Dicke model of 5 + 4 qubits with a diamagnetic term and a direct dipole coupling

Qubits with Pauli matrices X, Y, Z form groups of N = 5 and 4, and Σₛ sums over group s. They couple to an untruncated mode through q = a + a† and yₛ = ΣₛXᵢ/√Nₛ. In units of a's quantum,
H = a†a + 0.125Σ₁Zᵢ + 0.25Σ₂Zᵢ + 0.1q² + 0.6qy₁ + 0.2qy₂ − 0.25y₂².
Enclose the ground energy E over all spin sectors, and ⟨q²⟩.

Bounds are rounded outwards (lower ones down, upper ones up), and product states' energies are rounded up. Gaps come from the printed numbers.

With |A|² = A†A, a†a = |a − a†|²/4 + q²/4 − 1/2, so the commuting coordinates x = (q, y₁, y₂) have the potential xᵀKx/4, with K = [1.4, 1.2, 0.4; 1.2, 0, 0; 0.4, 0, −1]. The qubits' splittings are Δ = 0.25, 0.5. If each group were an oscillator (Holstein–Primakoff), the squared frequencies would be the eigenvalues of diag(1, 0.25, 0.5)(K + diag(0, 0.25, 0.5)), so z³ − 1.2125z² − 0.718125z − 0.063125 = 0 and z ≈ −0.343, −0.110, 1.67. A negative root means that ⟨X⟩ = 0 is unstable at large N, so there is no estimate. A product state with ⟨X⟩ = 0.982, 0.92, and each mode in its best Gaussian state, gives E ≤ −3.33236. Ritz's method on 930 permutation-symmetric states about ⟨X⟩ = 0 gives E ≤ −3.34132, a gain of C ≈ 0.00896.

From below, subtract |A|²/4 for one operator A on each mode and each qubit, as if the ground state were a Gaussian in x.
For a: A = (a − a†) + 1.179q + 1.027y₁ + 0.315y₂. Its commutator leaves (1.179 − 1)/2 = 0.0895.
For a qubit of group 1: A = −icY + 1.146(X − y₁/√5) + (0.072q + 0.227y₁ − 0.163y₂)/√5. Its own X has the weight 1.146 + (0.227 − 1.146)/5 = 0.9622, so c = 0.25/0.9622 ≈ 0.25982 makes the commutator supply 0.125Z. In the sum over the group, Σ(X − y/√N)² = N − y² and its cross terms cancel, so the group costs 5(c² + 1.146²)/4 ≤ 1.72603.
For a qubit of group 2: A = −icY + 1.237(X − y₂/√4) + (0.061q − 0.453y₁ + 0.633y₂)/√4. Its own X has the weight 1.237 + (0.633 − 1.237)/4 = 1.086, so c = 0.5/1.086 ≈ 0.46041, and the cost is 4(c² + 1.237²)/4 ≤ 1.74215.
Let W's rows be the linear forms in x that end each A. What is left of K is
K + diag(0, 1.146², 1.237²) − WᵀW = [0.001054, 0.000456, 0.001738; 0.000456, 0.001849, 0.000245; 0.001738, 0.000245, 0.003686].
That is positive semidefinite, with the nonzero pivots 0.0011, 0.0017, 6.6e-4, so E ≥ 0.0895 − 1.72603 − 1.74215 = −3.37868.

With more digits, and with parts of W left out:
restriction | lower bound | gap/C | time
no x in the mode's A (adiabatic) | −3.932 | 66 | 10 ms
W diagonal | −4.003 | 74 | 10 ms
no q in the qubits' A | −3.378 | 4.1 | 10 ms
no y in the mode's A | −3.890 | 61 | 10 ms
no restriction | −3.37599 | 3.9 | 10 ms

Re-optimized squares give H + 0.05q² ≥ −3.08855 and H − 0.05q² ≥ −3.75466. Subtracting E ≤ −3.34132 and dividing shows 5.0554 ≤ ⟨q²⟩ ≤ 8.2668 in the ground state, where a's vacuum has 1.

With one thing changed, and C taken afresh in each row:
change | product state's ⟨X⟩ | its energy | oscillator estimate | E | gap/C
mode–qubit couplings × 0.25 | 0.077, 0.753 | −1.872 | unstable | [−1.970, −1.955] | 0.18
× 0.5 | 0.694, 0.814 | −1.968 | unstable | [−2.082, −2.052] | 0.36
× 0.75 | 0.941, 0.878 | −2.472 | unstable | [−2.543, −2.493] | 2.4
× 1.5 | 0.996, 0.965 | −5.9420 | unstable | [−5.9638, −5.9454] | 5.4
× 2 | 0.999, 0.984 | −9.6804 | unstable | [−9.6935, −9.6821] | 6.7
each N × 4 | 0.982, 0.939 | −13.5028 | unstable | [−13.5393, −13.5097] | 4.3
each N × 20 | 0.982, 0.943 | −67.7661 | unstable | [−67.8010, −67.7726] | 4.4